Raising a lower bound with T1 and T2 operators, a few at a time: 6 electrons in 6 orbitals of the molecule ClC1C=N1 with its C3–N bond stretched to 1.50 Å

The molecule C₂H₂ClN (SMILES ClC1C=N1, with its heavy atoms numbered from the left), with its C3–N bond stretched from 1.26 to 1.50 Å. Bond lengths in Å: C2–C3 1.45; C3–H6 1.06. We keep 6 electrons in 6 atom-centred combinations of RHF/cc-pVDZ orbitals, and freeze the other 32. They are 1 = sp(C3→H6), 2 = s(H6), 3 = sp(C2→C3), 4 = sp(C3→C2), 5 = p(C3), 6 = p(N).

Let a_p and b_p remove an up and a down electron from orbital p, and E_pq = a_p†a_q + b_p†b_q. Then H = Σ h_pq E_pq + ½ Σ (pq|rs) (E_pq E_rs − δ_qr E_ps) is defined by these rounded integrals, with h_pq = h_qp and (pq|rs) = (qp|rs) = (rs|pq). Any others are set to zero. That can drop small repulsion integrals, apart from their mean field, which we add to h. With that and the rounding, this H is only a model of the active space. Energies are in millihartree.
h11 = −2875, h22 = −2054, h33 = −2259, h44 = −2841, h55 = −2629, h66 = −2022, h12 = −432, h13 = 11, h14 = −67, h15 = 6, h16 = 6, h23 = −78, h24 = −22, h25 = 8, h26 = −6, h34 = −460, h35 = 18, h36 = 17, h45 = 3, h46 = −2, h56 = −69
(11|11) = 847, (11|22) = 522, (11|33) = 341, (11|44) = 621, (11|55) = 612, (11|66) = 288, (22|22) = 808, (22|33) = 233, (22|44) = 367, (22|55) = 380, (22|66) = 212, (33|33) = 798, (33|44) = 495, (33|55) = 374, (33|66) = 338, (44|44) = 802, (44|55) = 596, (44|66) = 321, (55|55) = 600, (55|66) = 322, (66|66) = 653
(12|12) = 15, (13|13) = 9, (14|14) = 49, (15|15) = 78, (24|24) = 12, (25|25) = 5, (34|34) = 15, (35|35) = 4, (36|36) = 4, (45|45) = 64, (56|56) = 6
(11|12) = 3, (11|13) = 46, (11|14) = −23, (11|23) = −3, (11|24) = 7, (11|34) = −11, (11|45) = −3, (11|46) = 3, (11|56) = −26, (22|12) = 18, (22|13) = 27, (22|14) = −14, (22|15) = −3, (22|23) = −3, (22|24) = −39, (22|25) = −3, (22|34) = −4, (22|56) = −12, (33|12) = −8, (33|13) = −42, (33|14) = −3, (33|15) = −4, (33|23) = −7, (33|24) = 32, (33|34) = 14, (33|35) = −6, (33|36) = −4, (33|45) = −4, (33|56) = 7, (44|12) = −21, (44|13) = 5, (44|14) = 8, (44|15) = −3, (44|23) = −4, (44|24) = 46, (44|34) = 21, (44|35) = −3, (44|36) = −3, (44|46) = 3, (44|56) = −14, (55|12) = −10, (55|13) = 17, (55|14) = −7, (55|23) = −3, (55|24) = 23, (55|46) = 3, (55|56) = −14, (66|12) = −5, (66|13) = −7, (66|14) = −19, (66|15) = −3, (66|23) = −3, (66|24) = 16, (66|56) = −13
(12|24) = −6, (13|14) = −6, (13|24) = −3, (13|34) = −4, (13|56) = −3, (14|24) = −3, (14|34) = 6, (15|16) = −10, (15|25) = 5, (15|35) = 4, (15|45) = 34, (16|45) = −6, (25|45) = 5, (35|36) = 3, (35|45) = 4, (36|45) = 4

E₀ is the lowest energy of this finite-basis H for 6 electrons with total spin 0. ⟨H⟩ is linear in the moments γ_pq = ⟨E_pq⟩ and Γ(pq|rs) = ⟨E_pq E_rs⟩ − δ_qr γ_ps, the spin-free one- and two-electron reduced density matrices (RDMs). As H is real, we can take the state to be real, with γ_pq = γ_qp and Γ(pq|rs) = Γ(rs|pq) = Γ(qp|sr). Minimizing ⟨H⟩ over all values of the moments that meet a chosen set of necessary conditions is a semidefinite program, and gives a lower bound (the variational 2-RDM method, or bootstrap).

Our operators are the excitations E_pq, the triplet excitations M_pq = √6 b_p†a_q, the singlet pairs S_pq = b_q a_p + b_p a_q, the triplet pairs T_pq = √6 a_q a_p, the hole pairs S† and T†, and c_p = √2 a_p and c†. The square roots only clear fractions. Averaging a state over all directions of its spin leaves γ and Γ unchanged, so we always do so, for trial states too. Then γ and Γ determine the averages of our operators' products, through ⟨a_p†a_q⟩ = γ_pq/2, ⟨a_p†b_r†b_s a_q⟩ = [2Γ(pq|rs) + Γ(ps|rq)]/6 and ⟨a_p†a_r†a_s a_q⟩ = [Γ(pq|rs) − Γ(ps|rq)]/6, and the same with a and b exchanged.

The N-representability conditions that we impose are:
- Sum rules, two for the number of electrons and one for the total spin: Σ γ_pp = 6, Σ_r Γ(pq|rr) = 5γ_pq and Σ_r Γ(pr|rq) = −γ_pq.
- The square O†O has ⟨O†O⟩ ≥ 0 for every real combination O of the operators in a chosen basis, so that their moment matrix ⟨A†B⟩ is positive semidefinite. It has a block for each type of operator, and the constant 1 counts as type E. Complete blocks give the P (S, T), Q (S†, T†) and G (E, M) conditions.

For a cubic operator O, the three-body terms cancel in the anticommutator {O†, O} = O†O + OO†, which we take as its square. So ⟨{O†, O}⟩ ≥ 0 is one more condition on the same moments (Erdahl). Cubic operators in the basis get blocks of their own, with entries ⟨{A†, B}⟩. The blocks Ec and Ma hold the products E_pq c_r (spin 1/2) and M_pq a_r (spin 3/2), and if complete they give the T2 condition. Sc and Ta hold S_pq c_r (spin 1/2) and T_pq a_r (spin 3/2), and give T1. Not all are independent, as S_pq c_r + S_qr c_p + S_rp c_q = 0.

This H is small enough to diagonalize, so we do that first. To make a trial state, we take the main kets of the exact lowest state, and optimize and round their amplitudes. This trial state, which we don't normalize, gives an upper bound. In its kets, pq creates the singlet pair a_p†b_q† + a_q†b_p†, and pp creates a_p†b_p†.
ψ = 100|11 34 56⟩ + 99|12 34 56⟩ + 85|12 44 56⟩ + 83|11 33 56⟩ + 81|11 44 56⟩ + 77|11 34 66⟩ + 77|11 44 66⟩ + 77|12 33 56⟩ + 71|12 44 66⟩ + 67|12 34 66⟩ + 65|22 34 56⟩ + 60|22 44 56⟩ + 56|11 33 66⟩ + 48|22 33 56⟩ + 48|22 44 66⟩ + 46|12 33 66⟩ + 43|12 34 55⟩ + 42|11 34 55⟩ + 42|22 34 66⟩ + 41|11 33 55⟩ + 39|12 33 55⟩ + 34|12 44 55⟩ + 32|11 44 55⟩ + 31|22 34 55⟩ + 27|22 33 66⟩ + 27|22 44 55⟩ + 26|22 33 55⟩ + 7|15 26 34⟩ + 6|11 36 45⟩ + 6|12 36 45⟩ + 6|15 26 33⟩ + 6|15 26 44⟩ − 6|34 55 66⟩ − 6|44 55 66⟩ − 5|11 23 56⟩ − 4|11 23 66⟩ + 4|22 36 45⟩ − 4|33 55 66⟩ + 3|11 33 46⟩ − 3|11 36 44⟩ − 3|11 55 66⟩ + 3|12 33 46⟩ − 3|12 36 44⟩ + 3|13 55 66⟩ + 3|14 55 66⟩ + 3|16 33 45⟩ − 3|16 35 44⟩ + 3|23 55 66⟩ + 3|24 55 66⟩ + 3|25 36 44⟩ − 3|33 44 56⟩ − 2|11 22 56⟩ − 2|11 24 66⟩ − 2|11 25 36⟩ − 2|11 25 46⟩ − 2|12 55 66⟩ − 2|14 33 66⟩ + 2|15 22 46⟩ − 2|16 22 35⟩ + 2|22 33 46⟩ − 2|22 36 44⟩ − 2|25 33 46⟩ + |12 33 45⟩ + |12 35 66⟩
Its energy is U ≈ −10478.832, and its correlation energy, counted from the determinant of its most occupied natural orbitals, is 73. The orbitals hold 1.18, 0.81, 0.95, 1.05, 0.87 and 1.13 electrons, each rounded separately. By the gap we mean U minus the lower bound, and by a gain or loss a rise or fall of the lower bound. We also use E₀ to judge our progress and decide when to stop.

We start with every linear and quadratic operator in the basis. The bound is then −10486.13.

At each step we look for single operators or small groups that would rule out the current minimizer, and shortlist them, mainly by cheap estimates that use ψ. We try each candidate by solving again, and keep the one that raises the bound most per operator. Those that we show or work through are picked afterwards: the winner, and a sample that favours large gains and violations. Choices are made before rounding, and ties or very near ties are broken arbitrarily. Gains, losses and computed bounds follow from the rounded gaps, so a very small gain or loss shows as zero. Moments, matrix entries, weights and other diagnostics are each rounded from unrounded values, so they can disagree in the last digits, or show as zero when small. Numbers are computed in floating point unless they are called proved. Proved bounds are rounded outwards, and the windows between them come from the printed numbers, as do percentages. By the minimizer we mean the optimal moments, taken near their analytic centre if they aren't unique.

The dual solution is a certificate: it writes ⟨H⟩ as the bound plus nonnegative terms, such as weighted squares. A term's slack is its value in ψ, so the slacks add up to the gap and show where the bound, or ψ, falls short. In a tight certificate, an operator's square can therefore have a large weight only if the operator nearly annihilates ψ. A certificate's split into squares isn't unique, so squares that we quote in different places can come from different splits. If a square averages to −v at the minimizer, forcing it up to zero should raise the bound by about kv²/2, where k is its stiffness. A new operator often gains more than that, since it allows other squares too. One extra solve gives the stiffness of every square: 1/k = gᵀ(∇²Φ)⁻¹g, where g is the gradient of that average with respect to the independent moments, and Φ = −μ Σ log det is the interior-point solver's barrier, summed over the blocks and scalar inequalities, at the central path's point with μ = gap/200.

Step 1. The gap is 7.30. We try 27 candidates, and show 14.
Terms with most slack, taking at most one from each block: the square of E26 − 0.81 E54 + 0.79 E16 − 0.74 E51 + … with weight 24 has 0.9; the square of M33 + 0.79 M44 − 0.31 M12 + 0.29 M55 + … with weight 44 has 0.5; the square of T12 − 0.45 T34 − 0.26 T13 + 0.21 T24 + … with weight 100 has 0.40.
(a) The minimizer has Γ(16|61) = −0.615 (−0.628 in ψ; coefficient 0 in ⟨H⟩) and Γ(12|21) = 0.565 (0.552 in ψ; coefficient 15 in ⟨H⟩, counting every term with this moment). For A = M61a2, B = M21a5 and C = M31a5,
⟨{A†, A}⟩ = 3γ66 + Γ(11|22) − 2Γ(11|66) − Γ(12|21) − Γ(16|61) − 2Γ(22|66) − Γ(26|62) = −0.002
⟨{A†, B}⟩ = −3Γ(25|26) = −0.070, ⟨{B†, B}⟩ = 3γ22 − 2Γ(11|22) + Γ(11|55) − Γ(12|21) − Γ(15|51) − 2Γ(22|55) − Γ(25|52) = 1.18
⟨{A†, C}⟩ = −2Γ(25|36) − Γ(26|35) = −0.06, ⟨{B†, C}⟩ = 3γ23 − 2Γ(11|23) − Γ(12|31) − 2Γ(23|55) − Γ(25|53) = −0.01, ⟨{C†, C}⟩ = 3γ33 − 2Γ(11|33) + Γ(11|55) − Γ(13|31) − Γ(15|51) − 2Γ(33|55) − Γ(35|53) = 1.36
So O = A + 0.06B + 0.04C has ⟨{O†, O}⟩ = −0.0088, against 0.0062 in ψ.
Adding M21a5, M31a5 and M61a2 would give the enlarged matrix the lowest eigenvalue −0.0088, whose eigenvector's square has stiffness 7000, which suggests a gain of 0.27. They gain 0.37, and separately they gain 0.00, 0.00 and 0.04.
(b) The minimizer has γ23 = −0.007 (−0.003 in ψ; coefficient −156 in ⟨H⟩) and Γ(12|21) = 0.565 (0.552 in ψ; coefficient 15 in ⟨H⟩). For A = T12a3, B = T12a4, C = T13a4 and D = T23a4,
⟨{A†, A}⟩ = 6 − 3γ11 − 3γ22 − 3γ33 + Γ(11|22) + Γ(11|33) − Γ(12|21) − Γ(13|31) + Γ(22|33) − Γ(23|32) = 0.004
⟨{A†, B}⟩ = −3γ34 + Γ(11|34) − Γ(13|41) + Γ(22|34) − Γ(23|42) = 0.004, ⟨{B†, B}⟩ = 6 − 3γ11 − 3γ22 − 3γ44 + Γ(11|22) + Γ(11|44) − Γ(12|21) − Γ(14|41) + Γ(22|44) − Γ(24|42) = 0.005
⟨{A†, C}⟩ = 3γ24 − Γ(11|24) + Γ(12|41) + Γ(23|34) − Γ(24|33) = −0.005, ⟨{B†, C}⟩ = −3γ23 + Γ(11|23) − Γ(12|31) + Γ(23|44) − Γ(24|43) = 0.007, ⟨{C†, C}⟩ = 6 − 3γ11 − 3γ33 − 3γ44 + Γ(11|33) + Γ(11|44) − Γ(13|31) − Γ(14|41) + Γ(33|44) − Γ(34|43) = 0.005
⟨{A†, D}⟩ = −3γ14 − Γ(12|24) − Γ(13|34) + Γ(14|22) + Γ(14|33) = 0.007, ⟨{B†, D}⟩ = 3γ13 + Γ(12|23) − Γ(13|22) − Γ(13|44) + Γ(14|43) = −0.006, ⟨{C†, D}⟩ = −3γ12 + Γ(12|33) + Γ(12|44) − Γ(13|32) − Γ(14|42) = 0.005, ⟨{D†, D}⟩ = 6 − 3γ22 − 3γ33 − 3γ44 + Γ(22|33) + Γ(22|44) − Γ(23|32) − Γ(24|42) + Γ(33|44) − Γ(34|43) = 0.005
So O = A − B + C − D has ⟨{O†, O}⟩ = −0.049, against 0.0062 in ψ.
Adding T12a3, T12a4, T13a4 and T23a4 would give eigenvalue −0.012 and stiffness 6800, so we expect 0.49. They gain 0.61.
Gains from other candidates: M11a6 and M22a6 → 0.24; M21a5 and M61a2 → 0.20; M31a5 and M61a2 → 0.14; S11c6, S15c2, S25c1 and S26c1 → 0.32; S11c6, S23c6 and S66c5 → 0.30; S15c2, S25c1 and S66c5 → 0.28; T12a5 → 0.07; T12a5 and T13a5 → 0.16; T15a6, T25a6, T35a6 and T45a6 → 0.61; T24a6 and T34a6 → 0.16; T34a5 and T34a6 → 0.17; T34a6 → 0.07.
We keep T12a3, T12a4, T13a4 and T23a4.

Step 2. The gap is 6.69. We try 42 candidates, and show 6.
Slack in each block or other part of the certificate, leaving out any that rounds to zero: E 3.9, M 1.3, S 0.4, S† 0.5, T 0.2, T† 0.3, Ta 0.1.
The off-diagonal moments that lower the minimizer's energy most, relative to ψ, are Γ(15|54) = −0.032 (−0.016 in ψ; coefficient 68 in ⟨H⟩), Γ(15|51) = −0.565 (−0.552 in ψ; coefficient 78 in ⟨H⟩), Γ(45|54) = −0.491 (−0.482 in ψ; coefficient 64 in ⟨H⟩) and Γ(14|14) = −0.016 (−0.005 in ψ; coefficient 49 in ⟨H⟩).
Gains from some candidates: E61c2, E62c1 and E63c1 → 0.03; M11a6 and M22a6 → 0.19; T13a6 → 0.01; T15a6 → 0.03; T23a5 → 0.01; T34a6 → 0.09.
A larger group can help where its members can't. So when progress is slow, we may also add many of a block's operators at once, and repeatedly drop those that the certificate needs least. Of the groups along the way that are small enough for one step (never over 14) and keep over 15% of the gain that the pruning starts with, we take the one that gains most per operator. Blocks that are hardly violated or lack fewer than four operators are left out. A dash means that the operators added gain too little to be worth pruning, or that pruning left no such group. In blocks Ec, Ma and Sc the pruning starts from only 64 of the missing operators.
block | lowest eigenvalue if complete | missing operators | gain from all | group left by pruning | its gain | per operator
Ec | −0.025 | 216 | 5.74 | E11c5, E11c6, E15c1, E22c5, E22c6, E25c2, E33c5, E51c2, E52c1, E55c6, E65c6, E66c5 | 0.29 | 0.024
Ma | −0.024 | 90 | 4.64 | M11a3, M22a3, M32a3, M42a4, M52a5, M53a5, M53a6, M54a5, M54a6, M61a2, M62a6, M63a5, M63a6 | 0.79 | 0.061
Sc | −0.027 | 90 | 4.86 | S11c6, S13c4, S13c5, S14c3, S15c2, S15c3, S25c1, S26c1, S35c4, S45c3, S55c3, S55c6, S56c4, S66c5 | 1.45 | 0.10
Ta | −0.0069 | 16 | 0.56 | T12a5, T12a6, T24a5 | 0.27 | 0.090
We keep S11c6, S13c4, S13c5, S14c3, S15c2, S15c3, S25c1, S26c1, S35c4, S45c3, S55c3, S55c6, S56c4 and S66c5.

Step 3. The gap is 5.24. We try 31 candidates, and show 5.
Terms with most slack: the square of E22 − 0.81 E33 + 0.75 E11 − 0.9 + … with weight 142 has 0.7; the square of S45c3 − 0.8 S35c4 − 0.74 S15c2 − 0.67 S66c5 + … with weight 24 has 0.35; the square of M22 − 0.77 M44 − 0.63 M21 − 0.56 M33 + … with weight 27 has 0.32.
Gains from some candidates: M33a6, M44a6 and M55a6 → 0.23; S14c6 → 0.15; S33c6 → 0.15; S44c6 → 0.18; S55c4 → 0.05.
We again add many operators at once and prune them. In blocks Ec, Ma and Sc the pruning starts from only 64 of the missing operators.
block | lowest eigenvalue if complete | missing operators | gain from all | group left by pruning | its gain | per operator
Ec | −0.022 | 216 | 4.29 | – | – | –
Ma | −0.021 | 90 | 3.19 | M11a3, M12a5, M22a3, M33a6, M42a5, M44a6, M51a3, M53a5, M54a6, M61a2, M63a5, M63a6 | 0.61 | 0.051
Sc | −0.026 | 76 | 3.41 | S11c2, S13c2, S14c2, S22c1, S22c3, S23c1, S23c4, S24c1, S24c3, S26c3, S36c5, S44c6, S55c1, S66c3 | 1.16 | 0.083
Ta | −0.0083 | 16 | 0.65 | T13a6, T34a5, T34a6 | 0.45 | 0.15
We keep S44c6, which takes three electrons from sp(C3→C2) and p(N).

Step 4. The gap is 5.06. We try 31 candidates, and show 8.
The minimizer has Γ(36|55) = −0.014 (−0.002 in ψ; coefficient 0 in ⟨H⟩) and Γ(55|55) = 0.1503 (0.1537 in ψ). For A = S55c3, B = S56c4, C = S55c6 and D = S36c5,
⟨{A†, A}⟩ = 8 − 4γ33 − 8γ55 + 4Γ(33|55) + 4Γ(55|55) = 1.2843
⟨{A†, B}⟩ = 2Γ(34|56) = 1.8424, ⟨{B†, B}⟩ = 4 − 2γ44 − 2γ55 − 2γ66 + Γ(44|55) + Γ(44|66) + 2Γ(55|66) + 2Γ(56|65) = 2.856
⟨{A†, C}⟩ = −4γ36 + 4Γ(36|55) = 0.0407, ⟨{B†, C}⟩ = 2γ45 − 2Γ(45|55) + 2Γ(46|65) = 0.058, ⟨{C†, C}⟩ = 8 − 8γ55 − 4γ66 + 4Γ(55|55) + 4Γ(55|66) = 0.011
⟨{A†, D}⟩ = 2γ56 − 2Γ(33|56) − 2Γ(35|63) − 2Γ(55|56) = 0.253, ⟨{B†, D}⟩ = γ34 − Γ(34|66) + Γ(35|54) − Γ(36|64) = 0.002, ⟨{C†, D}⟩ = 2γ35 − 2Γ(35|55) − 2Γ(35|66) − 2Γ(36|65) = 0.030, ⟨{D†, D}⟩ = 4 − 2γ33 − 2γ55 − 2γ66 + Γ(33|55) + 2Γ(33|66) + 2Γ(36|63) + Γ(55|66) = 0.627
So O = A − 0.66B + 0.6C − 0.4D has ⟨{O†, O}⟩ = −0.012, against 0.019 in ψ.
Adding S36c5 would give eigenvalue −0.0079 and stiffness 1400, so we expect 0.04. It gains 0.04.
Other candidates:
add | lowest eigenvector of the enlarged matrix | eigenvalue −v | eigenvector's square in ψ | k | kv²/2 | gain
S14c6 | 0.9 S66c5 + 0.2 S15c2 + 0.2 S14c6 − 0.1 S13c5 + … | −0.0084 | 0.0060 | 3500 | 0.12 | 0.21
S24c6 | 0.7 S66c5 + 0.6 S55c6 − 0.3 S45c3 + 0.07 S24c6 + … | −0.0048 | 0.0051 | 10000 | 0.12 | 0.18
S33c6 | 0.5 S55c6 − 0.5 S45c3 + 0.5 S66c5 − 0.2 S33c6 + … | −0.0025 | 0.0059 | 4700 | 0.01 | 0.04
S55c4 | 0.6 S55c3 + 0.5 S55c6 − 0.4 S56c4 + 0.2 S55c4 + … | −0.010 | 0.0093 | 1100 | 0.06 | 0.06
S55c4, S56c3, S66c4 | 0.6 S66c4 − 0.4 S55c3 − 0.3 S56c3 − 0.3 S55c4 + … | −0.018 | 0.0050 | 1300 | 0.21 | 0.28
T12a5 | T12a5 + 0.1 T23a4 + 0.06 T12a3 − 0.04 T13a4 + … | −0.0048 | 0.0014 | 13000 | 0.15 | 0.17
T34a6 | T34a6 − 0.2 T12a4 − 0.1 T23a4 − 0.09 T13a4 + … | −0.0052 | 0.0015 | 10000 | 0.14 | 0.17
We keep S14c6, which takes three electrons from sp(C3→H6), sp(C3→C2) and p(N).

Step 5. The gap is 4.85. We try 31 candidates, and show 13.
(a) The minimizer has Γ(46|64) = −0.557 (−0.569 in ψ; coefficient 0 in ⟨H⟩) and Γ(34|43) = 0.577 (0.573 in ψ; coefficient 15 in ⟨H⟩). For A = T34a6,
⟨{A†, A}⟩ = 6 − 3γ33 − 3γ44 − 3γ66 + Γ(33|44) + Γ(33|66) − Γ(34|43) − Γ(36|63) + Γ(44|66) − Γ(46|64) = −0.0043
So O = A has ⟨{O†, O}⟩ = −0.0043, against 0.0013 in ψ.
Adding T34a6 would give eigenvalue −0.0052 and stiffness 8400, so we expect 0.11. It gains 0.16.
(b) The minimizer has Γ(25|52) = −0.306 (−0.315 in ψ; coefficient 5 in ⟨H⟩) and Γ(12|21) = 0.557 (0.552 in ψ; coefficient 15 in ⟨H⟩). For A = M22a5, B = M11a5 and C = M65a6,
⟨{A†, A}⟩ = 3γ22 − 3Γ(22|22) − Γ(22|55) − 2Γ(25|52) = 1.5702
⟨{A†, B}⟩ = −Γ(11|22) − 2Γ(12|21) = −1.6740, ⟨{B†, B}⟩ = 3γ11 − 3Γ(11|11) − Γ(11|55) − 2Γ(15|51) = 1.7778
⟨{A†, C}⟩ = Γ(22|66) + 2Γ(26|62) = −0.097, ⟨{B†, C}⟩ = Γ(11|66) + 2Γ(16|61) = 0.107, ⟨{C†, C}⟩ = 3γ66 − Γ(55|66) − 2Γ(56|65) − 3Γ(66|66) = 0.03
So O = A + 0.95B − 0.2C has ⟨{O†, O}⟩ = −0.0066, against 0.0041 in ψ.
Adding M11a5, M22a5 and M65a6 would give eigenvalue −0.0035 and stiffness 29000, so we expect 0.18. They gain 0.22, though none of them helps alone.
(c) The minimizer has Γ(36|55) = −0.013 (−0.002 in ψ; coefficient 0 in ⟨H⟩) and Γ(34|55) = 0.849 (0.857 in ψ; coefficient 0 in ⟨H⟩). For A = S55c3, B = S56c4, C = S55c6 and D = S55c4,
⟨{A†, A}⟩ = 8 − 4γ33 − 8γ55 + 4Γ(33|55) + 4Γ(55|55) = 1.2856
⟨{A†, B}⟩ = 2Γ(34|56) = 1.8436, ⟨{B†, B}⟩ = 4 − 2γ44 − 2γ55 − 2γ66 + Γ(44|55) + Γ(44|66) + 2Γ(55|66) + 2Γ(56|65) = 2.855
⟨{A†, C}⟩ = −4γ36 + 4Γ(36|55) = 0.0428, ⟨{B†, C}⟩ = 2γ45 − 2Γ(45|55) + 2Γ(46|65) = 0.057, ⟨{C†, C}⟩ = 8 − 8γ55 − 4γ66 + 4Γ(55|55) + 4Γ(55|66) = 0.010
⟨{A†, D}⟩ = −4γ34 + 4Γ(34|55) = −0.511, ⟨{B†, D}⟩ = −4γ56 + 2Γ(44|56) + 4Γ(55|56) = −0.321, ⟨{C†, D}⟩ = −4γ46 + 4Γ(46|55) = −0.043, ⟨{D†, D}⟩ = 8 − 4γ44 − 8γ55 + 4Γ(44|55) + 4Γ(55|55) = 0.950
So O = A − 0.6B + 0.5C + 0.35D has ⟨{O†, O}⟩ = −0.0094, against 0.021 in ψ.
Adding S55c4 would give eigenvalue −0.0078 and stiffness 980, so we expect 0.03. It gains 0.03.
Gains from other candidates: S12c6 → 0.07; S14c5 → 0.13; S23c5 → 0.14; S24c6 → 0.09; S26c3 → 0.14; S34c6 → 0.10; S36c2 → 0.11; S44c5 → 0.07; S56c3 → 0.02; T12a5 → 0.15.
We keep T34a6, which takes three electrons from sp(C2→C3), sp(C3→C2) and p(N).

Step 6. The gap is 4.69. We try 30 candidates, and show 8.
Slack by part: E 2.08, M 0.49, S 0.24, S† 0.55, T 0.32, T† 0.18, Sc 0.73, Ta 0.10.
Off the diagonal, the energy is lowered most by Γ(15|54) = −0.039 (−0.016 in ψ; coefficient 68 in ⟨H⟩), γ14 = 0.010 (0.005 in ψ; coefficient −134 in ⟨H⟩), Γ(14|14) = −0.014 (−0.005 in ψ; coefficient 49 in ⟨H⟩) and γ36 = −0.022 (−0.012 in ψ; coefficient 34 in ⟨H⟩).
add | eigenvector | −v | in ψ | k | kv²/2 | gain
M11a6, M22a6 | 0.7 M11a6 + 0.7 M22a6 | −0.0017 | 0.0022 | 34000 | 0.05 | 0.05
S14c5 | 0.7 S55c6 − 0.5 S45c3 + 0.3 S35c4 + 0.08 S14c5 + … | −0.0041 | 0.0048 | 11000 | 0.09 | 0.12
S23c5 | 0.7 S55c6 − 0.5 S45c3 + 0.3 S35c4 + 0.07 S23c5 + … | −0.0038 | 0.0049 | 12000 | 0.09 | 0.12
S26c3 | 0.6 S45c3 − 0.5 S15c2 − 0.4 S35c4 − 0.2 S26c3 + … | −0.0046 | 0.0048 | 7400 | 0.08 | 0.13
S34c6 | 0.6 S45c3 − 0.5 S66c5 − 0.4 S35c4 − 0.03 S34c6 + … | −0.0020 | 0.0036 | 37000 | 0.07 | 0.10
S55c4 | 0.8 S55c3 − 0.5 S56c4 + 0.3 S55c6 + 0.3 S55c4 + … | −0.011 | 0.011 | 950 | 0.06 | 0.04
S66c4 | 0.7 S55c3 − 0.5 S56c4 + 0.3 S55c6 + 0.2 S66c4 + … | −0.0083 | 0.010 | 1200 | 0.04 | 0.02
T13a6, T34a5 | 0.8 T34a5 − 0.6 T34a6 + 0.06 T12a4 − 0.06 T12a3 + … | −0.0080 | 0.0024 | 2200 | 0.07 | 0.32
We keep T13a6 and T34a5.

Step 7. The gap is 4.37. We try 30 candidates, and show 5.
Gains from some candidates: S11c5 → 0.07; S23c5 → 0.13; S36c4 → 0.11; S55c4 → 0.02; T15a6 → 0.02.
We again add many operators at once and prune them. In blocks Ec, Ma and Sc the pruning starts from only 64 of the missing operators.
block | lowest eigenvalue if complete | missing operators | gain from all | group left by pruning | its gain | per operator
Ec | −0.020 | 216 | 3.42 | – | – | –
Ma | −0.017 | 90 | 2.32 | – | – | –
Sc | −0.022 | 74 | 2.55 | S13c2, S14c2, S22c1, S22c3, S23c4, S24c3, S36c2, S44c3, S45c2, S46c3, S66c3, S66c4 | 0.79 | 0.066
Ta | −0.0060 | 13 | 0.19 | – | – | –
We keep S23c5, which takes three electrons from s(H6), sp(C2→C3) and p(C3).

Step 8. The gap is 4.24. We try 40 candidates, and show 7.
add | eigenvector | −v | in ψ | k | kv²/2 | gain
M63a5, M64a5, M64a6 | 0.8 M63a5 − 0.5 M64a6 + 0.3 M64a5 | −0.0029 | 0.010 | 1600 | 0.01 | 0.01
S11c5 | 0.8 S55c6 − 0.5 S66c5 − 0.2 S15c2 + 0.09 S11c5 + … | −0.0025 | 0.0018 | 13000 | 0.04 | 0.07
S36c4 | 0.7 S45c3 − 0.5 S55c6 − 0.4 S35c4 + 0.07 S36c4 + … | −0.0018 | 0.0023 | 54000 | 0.09 | 0.12
S46c3 | 0.7 S45c3 − 0.5 S55c6 − 0.4 S35c4 + 0.05 S46c3 + … | −0.0015 | 0.0023 | 61000 | 0.07 | 0.10
S55c4 | 0.7 S55c3 − 0.4 S56c4 + 0.3 S55c6 + 0.2 S55c4 + … | −0.0081 | 0.011 | 1000 | 0.03 | 0.04
S56c3 | 0.7 S55c3 − 0.4 S56c4 + 0.3 S14c3 + 0.1 S56c3 + … | −0.0075 | 0.0088 | 1500 | 0.04 | 0.05
S66c4 | 0.7 S55c3 − 0.5 S56c4 + 0.3 S55c6 + 0.2 S66c4 + … | −0.0061 | 0.0091 | 1500 | 0.03 | 0.03
We keep S36c4, which takes three electrons from sp(C2→C3), sp(C3→C2) and p(N).

Step 9. The gap is 4.12. We try 38 candidates, and show 9.
add | eigenvector | −v | in ψ | k | kv²/2 | gain
M11a5, M12a6, M22a5 | 0.7 M22a5 + 0.7 M11a5 + 0.06 M12a6 | −0.00083 | 0.0017 | 18000 | 0.01 | 0.01
S12c6 | 0.5 S26c1 + 0.4 S15c2 − 0.4 S55c6 + 0.2 S12c6 + … | −0.0016 | 0.0012 | 19000 | 0.02 | 0.04
S22c5 | 0.8 S55c6 − 0.5 S66c5 + 0.1 S26c1 + 0.1 S22c5 + … | −0.0027 | 0.0017 | 12000 | 0.04 | 0.08
S35c6 | 0.6 S55c3 − 0.4 S56c4 + 0.3 S55c6 − 0.2 S35c6 + … | −0.0078 | 0.0078 | 1600 | 0.05 | 0.06
S36c2 | 0.7 S15c2 − 0.5 S25c1 − 0.4 S45c3 − 0.1 S36c2 + … | −0.0032 | 0.0029 | 9200 | 0.05 | 0.09
S46c1 | 0.6 S15c2 − 0.5 S45c3 − 0.4 S25c1 − 0.07 S46c1 + … | −0.0010 | 0.0015 | 35000 | 0.02 | 0.05
S55c4 | 0.7 S55c3 − 0.4 S56c4 + 0.3 S55c6 + 0.2 S55c4 + … | −0.0087 | 0.010 | 960 | 0.04 | 0.04
S56c3 | 0.7 S55c3 − 0.4 S56c4 + 0.3 S55c6 + 0.1 S56c3 + … | −0.0084 | 0.0085 | 1400 | 0.05 | 0.06
T15a6 | 0.6 T15a6 − 0.6 T12a4 + 0.4 T12a3 − 0.2 T34a6 + … | −0.0038 | 0.0035 | 1800 | 0.01 | 0.01
We keep S36c2, which takes three electrons from s(H6), sp(C2→C3) and p(N).

Step 10. The gap is 4.03. We try 35 candidates, and show 6.
add | eigenvector | −v | in ψ | k | kv²/2 | gain
S16c4 | 0.6 S15c2 − 0.5 S45c3 − 0.4 S25c1 + 0.1 S16c4 + … | −0.0015 | 0.0022 | 11000 | 0.01 | 0.03
S22c5 | 0.8 S55c6 − 0.5 S66c5 + 0.1 S26c1 + 0.1 S22c5 + … | −0.0028 | 0.0017 | 12000 | 0.05 | 0.08
S55c4 | 0.8 S55c3 − 0.5 S56c4 + 0.3 S55c6 + 0.3 S55c4 + … | −0.013 | 0.011 | 890 | 0.08 | 0.07
S56c3 | 0.7 S55c3 − 0.5 S56c4 + 0.3 S55c6 + 0.1 S56c3 + … | −0.012 | 0.0092 | 1300 | 0.09 | 0.09
T12a5 | 0.7 T12a5 − 0.6 T34a5 + 0.2 T23a4 + 0.2 T34a6 + … | −0.0011 | 0.0018 | 20000 | 0.01 | 0.03
T15a6 | 0.6 T12a4 − 0.6 T15a6 − 0.4 T12a3 + 0.2 T34a6 + … | −0.0034 | 0.0035 | 2000 | 0.01 | 0.01
We keep S56c3, which takes three electrons from sp(C2→C3), p(C3) and p(N).

Step 11. The gap is 3.94. We try 48 candidates, and show 10.
add | eigenvector | −v | in ψ | k | kv²/2 | gain
M33a6, M34a5, M44a6 | 0.7 M44a6 + 0.7 M33a6 + 0.05 M34a5 | −0.00051 | 0.0017 | 41000 | 0.01 | 0.00
S22c5 | 0.8 S55c6 − 0.5 S66c5 + 0.1 S26c1 + 0.1 S22c5 + … | −0.0032 | 0.0016 | 13000 | 0.07 | 0.10
S33c6 | 0.8 S55c6 + 0.3 S44c6 − 0.3 S33c6 − 0.2 S15c2 + … | −0.0023 | 0.0031 | 1600 | <0.01 | 0.01
S36c5 | 0.6 S66c5 − 0.4 S55c6 + 0.4 S36c5 − 0.4 S55c3 + … | −0.0016 | 0.0048 | 4900 | 0.01 | 0.00
S45c2 | 0.7 S15c2 − 0.5 S25c1 + 0.3 S45c2 + 0.2 S15c3 + … | −0.0037 | 0.0038 | 6300 | 0.04 | 0.08
S46c5 | 0.7 S55c3 − 0.6 S56c4 − 0.4 S46c5 + 0.1 S56c3 + … | −0.0018 | 0.0058 | 14000 | 0.02 | 0.02
S55c4, S66c4 | 0.7 S66c4 − 0.5 S55c3 − 0.3 S55c4 − 0.3 S56c3 + … | −0.0083 | 0.0055 | 2400 | 0.08 | 0.09
S66c3 | 0.8 S55c3 − 0.4 S56c4 − 0.3 S66c3 + 0.2 S56c3 + … | −0.0053 | 0.0051 | 6700 | 0.09 | 0.08
T12a5 | 0.7 T12a5 − 0.7 T34a5 + 0.2 T34a6 + 0.1 T12a3 + … | −0.0013 | 0.0019 | 28000 | 0.02 | 0.04
T12a5, T13a5, T14a6 | 0.7 T34a5 − 0.5 T12a5 − 0.4 T34a6 − 0.1 T12a3 + … | −0.0030 | 0.0034 | 14000 | 0.06 | 0.13
We keep S22c5, which takes three electrons from s(H6) and p(C3).

Step 12. The gap is 3.84. We try 44 candidates, and show 6.
Terms with most slack: the square of E22 + 0.91 E11 − 0.84 E33 − 2.02 + … with weight 75 has 0.6; the square of T12 − 0.77 T34 − 0.28 T13 + 0.27 T24 + … with weight 69 has 0.34; the square of S11† + 0.84 S12† + 0.61 S44† + 0.47 S34† + … with weight 38 has 0.27.
add | eigenvector | −v | in ψ | k | kv²/2 | gain
S15c6 | 0.7 S55c6 − 0.4 S15c2 + 0.4 S66c5 + 0.04 S15c6 + … | −0.00078 | 0.0020 | 39000 | 0.01 | 0.02
S45c2 | 0.7 S15c2 − 0.5 S25c1 + 0.3 S45c2 + 0.2 S15c3 + … | −0.0040 | 0.0039 | 6000 | 0.05 | 0.09
S55c4, S66c4 | 0.7 S66c4 − 0.4 S55c3 − 0.4 S56c3 − 0.3 S55c4 + … | −0.0084 | 0.0051 | 2500 | 0.09 | 0.10
S66c3 | 0.8 S55c3 − 0.4 S56c4 − 0.3 S66c3 + 0.2 S56c3 + … | −0.0051 | 0.0052 | 6300 | 0.08 | 0.08
T12a5 | 0.7 T12a5 − 0.7 T34a5 + 0.1 T34a6 + 0.09 T23a4 + … | −0.0014 | 0.0018 | 30000 | 0.03 | 0.05
T14a6, T24a5 | 0.8 T34a6 − 0.6 T34a5 + 0.2 T13a4 − 0.1 T23a4 + … | −0.0022 | 0.0022 | 17000 | 0.04 | 0.07
We keep S45c2, which takes three electrons from s(H6), sp(C3→C2) and p(C3).

Step 13. The gap is 3.75. We try 48 candidates, and show 10.
add | eigenvector | −v | in ψ | k | kv²/2 | gain
M11a5, M12a6, M22a5 | 0.7 M22a5 + 0.7 M11a5 + 0.06 M12a6 | −0.00056 | 0.0017 | 19000 | <0.01 | 0.00
S14c2, S23c4, S24c3 | 0.5 S23c4 − 0.5 S24c3 + 0.3 S55c3 + 0.3 S14c3 + … | −0.0052 | 0.0057 | 1300 | 0.02 | 0.03
S16c5 | 0.8 S55c6 − 0.5 S15c2 + 0.3 S25c1 + 0.03 S16c5 + … | −0.00083 | 0.0021 | 38000 | 0.01 | 0.03
S24c6 | 0.8 S66c5 − 0.3 S15c2 − 0.3 S55c6 + 0.1 S24c6 + … | −0.0022 | 0.0017 | 13000 | 0.03 | 0.06
S35c6 | 0.6 S66c5 − 0.4 S35c6 − 0.4 S55c3 − 0.3 S56c3 + … | −0.0019 | 0.0039 | 6100 | 0.01 | 0.01
S45c6 | 0.8 S55c3 + 0.5 S45c6 − 0.2 S56c4 + 0.1 S14c3 + … | −0.0025 | 0.0079 | 6300 | 0.02 | 0.02
S46c3 | 0.5 S36c4 − 0.4 S46c3 − 0.4 S14c3 + 0.4 S13c4 + … | −0.0050 | 0.0042 | 1500 | 0.02 | 0.06
S66c2 | 0.7 S55c6 − 0.5 S15c2 + 0.4 S66c5 − 0.03 S66c2 + … | −0.00080 | 0.0022 | 35000 | 0.01 | 0.02
S66c3 | 0.8 S55c3 − 0.4 S56c4 − 0.3 S66c3 + 0.2 S56c3 + … | −0.0046 | 0.0051 | 6600 | 0.07 | 0.07
T12a5 | 0.7 T12a5 − 0.6 T34a5 + 0.2 T34a6 + 0.1 T12a3 + … | −0.0015 | 0.0020 | 26000 | 0.03 | 0.06
We keep S66c3, which takes three electrons from sp(C2→C3) and p(N). The new certificate has S66c3 in the square of S55c3 − 0.45 S56c4 − 0.34 S66c3 + 0.22 S56c3 + …, with weight 18, and its cross terms with S66c3 supply −11 of the coefficient −26 of Γ(56|66) in ⟨H⟩.

Step 14. The gap is 3.68. We try 47 candidates, and show 8.
add | eigenvector | −v | in ψ | k | kv²/2 | gain
M11a6, M21a5, M22a6 | 0.7 M11a6 + 0.7 M22a6 + 0.06 M21a5 | −0.0014 | 0.0013 | 42000 | 0.04 | 0.04
S11c5, S33c5, S44c5 | 0.5 S33c5 + 0.4 S22c5 − 0.4 S11c5 − 0.4 S44c5 + … | −0.0083 | 0.0044 | 3200 | 0.11 | 0.18
S16c5 | 0.7 S55c6 − 0.5 S15c2 + 0.3 S25c1 + 0.03 S16c5 + … | −0.00070 | 0.0018 | 43000 | 0.01 | 0.03
S33c5 | 0.6 S66c5 − 0.4 S55c3 − 0.4 S55c6 − 0.05 S33c5 + … | −0.00057 | 0.0029 | 18000 | <0.01 | 0.01
T12a5 | 0.7 T12a5 − 0.7 T34a5 + 0.2 T34a6 + 0.1 T23a4 + … | −0.0017 | 0.0020 | 26000 | 0.04 | 0.07
S34c6 | 0.6 S36c4 − 0.5 S14c3 + 0.4 S13c4 + 0.3 S34c6 + … | −0.0031 | 0.0026 | 3300 | 0.02 | 0.07
S46c3 | 0.5 S36c4 − 0.5 S14c3 + 0.4 S13c4 − 0.4 S46c3 + … | −0.0046 | 0.0037 | 1400 | 0.01 | 0.07
S66c1 | 0.7 S55c3 − 0.5 S66c5 − 0.3 S56c4 + 0.03 S66c1 + … | −0.0010 | 0.0049 | 23000 | 0.01 | 0.02
We keep T12a5, which takes three electrons from sp(C3→H6), s(H6) and p(C3). The new certificate has T12a5 in the square of T34a5 − 0.59 T12a5 − 0.36 T34a6 + 0.04 T13a6 + …, with weight 62.

Step 15. The gap is 3.61. We try 50 candidates, and show 8.
add | eigenvector | −v | in ψ | k | kv²/2 | gain
M11a6, M21a5, M22a6 | 0.7 M11a6 + 0.7 M22a6 + 0.06 M21a5 | −0.0011 | 0.0013 | 43000 | 0.03 | 0.03
S15c6 | 0.7 S55c6 + 0.5 S66c5 − 0.4 S15c2 + 0.04 S15c6 + … | −0.00082 | 0.0020 | 35000 | 0.01 | 0.03
S22c6, S33c6 | 0.4 S11c6 − 0.4 S22c6 + 0.4 S44c6 − 0.4 S33c6 + … | −0.0068 | 0.0042 | 2700 | 0.06 | 0.08
S22c6, S33c6, S44c5 | 0.5 S44c6 + 0.4 S11c6 − 0.4 S22c6 − 0.4 S33c6 + … | −0.0082 | 0.0038 | 2700 | 0.09 | 0.13
S24c6 | 0.9 S66c5 − 0.3 S55c6 + 0.2 S25c1 + 0.1 S24c6 + … | −0.0023 | 0.0017 | 12000 | 0.03 | 0.06
S33c5 | 0.6 S66c5 − 0.4 S55c3 − 0.4 S55c6 − 0.05 S33c5 + … | −0.00061 | 0.0030 | 18000 | <0.01 | 0.01
S34c6 | 0.6 S36c4 − 0.5 S14c3 + 0.5 S13c4 + 0.3 S34c6 + … | −0.0027 | 0.0025 | 3500 | 0.01 | 0.05
S46c3 | 0.5 S14c3 − 0.5 S13c4 − 0.4 S36c4 + 0.4 S46c3 + … | −0.0038 | 0.0033 | 1500 | 0.01 | 0.05
We keep S24c6, which takes three electrons from s(H6), sp(C3→C2) and p(N).

Step 16. The gap is 3.55. We try 52 candidates, and show 7.
add | eigenvector | −v | in ψ | k | kv²/2 | gain
M11a6, M21a5, M22a6 | 0.7 M11a6 + 0.7 M22a6 + 0.06 M21a5 | −0.0010 | 0.0013 | 44000 | 0.02 | 0.02
S11c5, S33c5, S44c5 | 0.5 S33c5 + 0.4 S22c5 − 0.4 S11c5 − 0.4 S44c5 + … | −0.0075 | 0.0042 | 2800 | 0.08 | 0.15
S12c6, S22c6, S33c6 | 0.5 S11c6 − 0.5 S22c6 + 0.5 S44c6 − 0.4 S33c6 + … | −0.0080 | 0.0049 | 2900 | 0.09 | 0.12
S22c6, S33c6 | 0.4 S44c6 + 0.4 S11c6 − 0.4 S22c6 − 0.4 S33c6 + … | −0.0074 | 0.0049 | 2600 | 0.07 | 0.08
S33c5 | 0.7 S66c5 − 0.4 S55c6 − 0.3 S55c3 − 0.05 S33c5 + … | −0.00074 | 0.0022 | 24000 | 0.01 | 0.02
S46c3 | 0.5 S14c3 − 0.5 S13c4 − 0.5 S36c4 + 0.4 S46c3 + … | −0.0036 | 0.0034 | 1500 | 0.01 | 0.04
T23a6 | 0.7 T12a5 − 0.6 T34a5 + 0.4 T34a6 + 0.03 T23a6 + … | −0.00080 | 0.0017 | 85000 | 0.03 | 0.05
We keep S11c5, S33c5 and S44c5. To see why S44c5 and S33c5 go together, note that (S44c5)†|12 33 56⟩ = (S33c5)†|12 44 56⟩. These kets have amplitudes 77 and 85 in ψ, so they cancel in the adjoint of S44c5 − 0.91 S33c5. Its square averages to 0.062 in ψ, against 1.5 for S44c5 alone. The new certificate has S33c5 in the square of S15c2 − 0.48 S25c1 − 0.48 S33c5 + 0.41 S44c5 + …, with weight 25.

In tables, O combines the new operators, and perhaps some already in the basis, so that its square has a negative average at the minimizer.

Steps 17 to 21, showing only what we keep:
step | gap | add | O | ⟨{O†, O}⟩ | in ψ | gain
17 | 3.40 | S16c3 | (no short one found with round coefficients and a sizeable violation) | – | – | 0.05
18 | 3.35 | S55c4 | S55c3 − 0.41 S56c4 + 0.4 S55c4 − 0.33 S66c3 | −0.0035 | 0.012 | 0.04
19 | 3.31 | S12c6 | (no short one found with round coefficients and a sizeable violation) | – | – | 0.06
20 | 3.25 | S34c6 | S36c4 + 0.9 S13c4 − 0.9 S14c3 + 0.47 S34c6 + 0.06 S55c4 + 0.05 S16c3 | −0.0041 | 0.0083 | 0.06
21 | 3.19 | S56c2 | (no short one found with round coefficients and a sizeable violation) | – | – | 0.04

At steps 1, 15 and 21 we also tried adding many operators at once and pruning them, but got no better small group. With 40 operators added, the bound is −10481.98 and the gap is 3.15. We stop here, after trying two more steps and undoing them, because they gain little per operator. The first one's best candidate, S14c5, would gain only 0.03. Adding many operators at once and pruning them gives no better small group.

To judge what completing one block would gain, we can add up kv²/2 over the negative eigenvectors that it would have at the last minimizer:
block | lowest eigenvalue | Σ kv²/2 | gain
Ec | −0.012 | 3.4 | 2.20
Ma | −0.010 | 0.94 | 1.12
Sc | −0.014 | 0.65 | 1.33
Ta | −0.0031 | 0.05 | 0.08
Completing every cubic block would leave a gap of 0.948.

A cheaper search takes the candidate with the highest score per operator at each step, without trying the others. Let −v be the lowest eigenvalue that the candidate's block would have at the minimizer, and s the average in ψ of that eigenvector's square. To offset the factors √6, we divide the violations in blocks Ma and Ta by 1.5 before comparing them. From the same start, each score picks up to 18 operators, and stops sooner if it finds no candidate that fits. These are its picks, and the gap after each:
By the violation v: S11c6, S23c6 and S66c5 → 7.00; S15c2 and S25c1 → 6.67; S35c1 → 6.47; S46c1 → 6.31; S13c6 → 6.18; S16c2 and S26c1 → 5.91; S55c6 → 5.71; S36c2 → 5.58; S35c4 and S45c3 → 5.25; S22c6 → 5.21; S55c3 → 5.07; S45c6 and S55c4 → 4.97.
By the relative violation v/(v + s): T12a5 → 7.23; T12a6 → 7.13; T24a5 → 7.02; T34a5 → 6.98; T12a4 and T15a6 → 6.95; T13a4 → 6.90; T45a6 → 6.69; T25a6 → 6.44; T35a6 → 6.25; T12a3 → 6.23; T14a5 → 6.17; S23c6 and S66c5 → 6.03; S11c6 → 5.73; S25c1 → 5.67; S15c2 → 5.49; S26c1 → 5.38.
By their product v²/(v + s): S11c6, S15c2, S25c1 and S26c1 → 6.98; S23c6 and S66c5 → 6.51; S35c1 → 6.25; S36c2 → 6.11; S13c6 → 5.92; S55c6 → 5.80; S16c2 → 5.59; S35c4 and S45c3 → 5.28; S22c6 → 5.25; S55c3, S55c4, S56c3 and S66c4 → 4.88.
By the estimate kv²/2, capped at gap × v/(v + s): T12a3, T12a4, T13a4 and T23a4 → 6.69; M11a6 and M22a6 → 6.50; T34a6 → 6.35; M12a5 and M22a5 → 6.18; M51a4 → 6.04; M23a5 → 5.93; T13a6 → 5.81; S45c6, S55c3 and S66c4 → 5.57; S13c4 and S14c3 → 5.43; S11c4 → 5.36.
The search above, which also added many operators at once and pruned them, left 5.24 after 18 operators.

The sum-of-squares certificate for the conditions that we chose, rounded to rational numbers and verified in exact arithmetic, proves E₀ ≥ −10481.99. These are some of its main squares:
weight | operator | slack
209 | E44 + 0.62 E55 − 0.55 E43 − 1.73 + … | 0.24
64 | M22 + 0.71 M12 + 0.59 M66 + 0.56 M33 + … | 0.08
62 | S15c2 − 0.62 S25c1 − 0.54 S45c3 + 0.36 S35c4 + … | 0.15
32 | S55c6 + 0.82 S26c1 − 0.71 S36c4 + 0.31 S12c6 + … | 0.08
29 | S55c3 − 0.41 S56c4 − 0.4 S66c3 + 0.17 S56c3 + … | 0.18
23 | S45c3 − 0.7 S35c4 − 0.47 S22c5 + 0.46 S36c4 + … | 0.13
Note that S26c1|12 34 56⟩ = −0.5 S12c6|12 34 56⟩ and S26c1|15 26 34⟩ = S12c6|12 34 56⟩. In ψ, |12 34 56⟩ and |15 26 34⟩ have amplitudes 99 and 7, so they cancel in S26c1 + 0.43 S12c6. Its square averages to 0.0049 in ψ, against 0.47 for S26c1 alone.
Note that (S55c3)†|12 44 66⟩ = (S56c4)†|12 34 56⟩. These kets have amplitudes 71 and 99 in ψ, so they cancel in the adjoint of S55c3 − 0.72 S56c4. Its square averages to 0.13 in ψ, against 1.3 for S55c3 alone.
Note that (S45c3)†|12 34 56⟩ = (S35c4)†|12 34 56⟩ and (S45c3)†|12 36 45⟩ = −2 (S35c4)†|12 34 56⟩. In ψ, |12 34 56⟩ and |12 36 45⟩ have amplitudes 99 and 6, so they cancel in the adjoint of S45c3 − 0.88 S35c4. Its square averages to 0.010 in ψ, against 0.50 for S45c3 alone.

With the trial state, we have proved −10481.99 ≤ E₀ ≤ −10478.83, a window of 3.16, or 4.3% of ψ's correlation energy. Our earlier diagonalization gave E₀ ≈ −10479.69, so the lower bound is off by 2.30 and the upper by 0.86.